Orientation of 1,1,1-trichloroethane in 10 kV/cm and 30 GW/cm²

Treat 1,1,1-trichloroethane (SMILES CC(Cl)(Cl)Cl) as a rigid symmetric top with B = 2.324 GHz. A static field of 10 kV/cm acts on its dipole of 1.87 D, and a nonresonant laser of 30 GW/cm², polarized along that field, acts on its polarizability anisotropy of −1.4 Å³ (B3LYP/def2-SVPD). The coupling is 0.5034 GHz per D·kV/cm and 0.3163 GHz per Å³·GW/cm². In units of B, rounded, with constants dropped and nuclear spin ignored,

H = J² − 4.05 cos θ + 5.72 cos²θ,

where θ is the angle between axis and field. The angular momentum J has projection M = 0 on the field and K = 1 on the axis. Bound the lowest energy E in this sector, and its ⟨cos θ⟩. All claims are about this model, not about experiment.

Bounds, including derived ones and the tabulated min U and max U, are rounded outwards (lower ones down, upper ones up). Slacks come from the printed numbers.

Put c = cos θ and write the state's θ dependence as (1 − c²)^(1/2)f(c). Then H takes f to −(1 − c²)f″ + 4cf′ + (2 − 4.05c + 5.72c²)f. Dropping the derivatives gives E ≥ 1.28, from c = 0.354. The field-free state f = 1 has ⟨c⟩ = 0 and ⟨c²⟩ = 0.2, so E ≤ 3.1440.

For f = exp(∫W dc) the local energy is

U = 2 − 4.05c + 5.72c² + 4cW − (1 − c²)(W′ + W²),

and Barta's inequalities put E between its least and greatest values on [−1, 1]. The least is concave in W, so finding a good polynomial W is a convex problem.

W = 0.4 gives U = 1.84 − 2.45c + 5.88c², with minimum 1.585 at c = 0.21.

W = 0.689 − 0.968c gives U ≈ 2.49328 + 0.0399c + 0.4177c² − 1.3339c³ + 0.93702c⁴, with minima 2.4924 at c = −0.04 and 2.4919 at c = 0.75.

W = 0.7124 − 1.03c + 0.1c² gives U ≈ 2.52249 + 0.06714c − 0.12587c² − 0.66154c³ + 1.19338c⁴ − 0.206c⁵ + 0.01c⁶, with minima 2.5113 at c = −0.2 and 2.5100 at c = 0.52.

In the table, Ritz's upper bound uses a polynomial f of one degree more than W. Degree 25 gives E ≤ 2.54197536, which is 0.602 below the field-free state's energy. Slack is the distance from min U up to that bound, relative to 0.602. The moments are those of the dual optimum, an uncertified distribution on the lowest points of U.

degree of W | min U | slack | max U | Ritz | ⟨c⟩ | ⟨c²⟩ | time
0 | 1.58 | 160% | 10.2 | 2.585 | 0.202 | 0.041 | 30 ms
1 | 2.491 | 8.5% | 5.2 | 2.554 | 0.234 | 0.192 | 50 ms
2 | 2.509 | 5.5% | 4.5 | 2.542033 | 0.225 | 0.186 | 60 ms
3 | 2.5366 | 0.89% | 3.47 | 2.542005 | 0.228 | 0.193 | 90 ms
5 | 2.54132 | 0.11% | 2.82 | 2.54197538 | 0.227 | 0.193 | 100 ms
7 | 2.541898 | 0.013% | 2.611 | 2.54197536 | 0.227 | 0.193 | 200 ms
10 | 2.5419725 | 0.00048% | 2.5480 | 2.54197536 | 0.227 | 0.193 | 500 ms

The state of degree 25 has ⟨c⟩ = 0.227 and ⟨c²⟩ = 0.193. Altogether 2.5419725 ≤ E ≤ 2.54197536, or about 5.908 GHz for 1,1,1-trichloroethane. Ritz's bound is at least as close as Barta's in every row. The constant W = 4.05/4 would make U flat, and the bound exact, if the cos²θ coupling were W² ≈ 1.03 in place of −5.72.

E is concave in the coupling x = 4.05 of cos θ, with slope −⟨cos θ⟩. Lower bounds on either side (each from its own W), with the Ritz bound at x (rounded up), therefore enclose the slope. W of degree 0 gives E ≥ 1.1 at x = −5.95 and E ≥ −2.3 at 14.05, so (1.1 − 2.6)/10 ≤ ⟨cos θ⟩ ≤ (2.6 + 2.3)/10, or −0.15 ≤ ⟨cos θ⟩ ≤ 0.49. W of degree 1 gives E ≥ 2.69 at x = 3.05 and E ≥ 2.23 at 5.05, so (2.69 − 2.55)/1 ≤ ⟨cos θ⟩ ≤ (2.55 − 2.23)/1, or 0.14 ≤ ⟨cos θ⟩ ≤ 0.32. W of degree 10 gives E ≥ 2.544238 at x = 4.04 and E ≥ 2.539702 at 4.06, so (2.544238 − 2.541976)/0.01 ≤ ⟨cos θ⟩ ≤ (2.541976 − 2.539702)/0.01, or 0.2262 ≤ ⟨cos θ⟩ ≤ 0.2274. The mean dipole of 1,1,1-trichloroethane along the field is between 0.4229 and 0.4253 D.

Gaps and ratios use the printed bounds unless stated. Intermediate decimals and uncertified values are each rounded from full precision. The final lower bound is the table's at degree 10.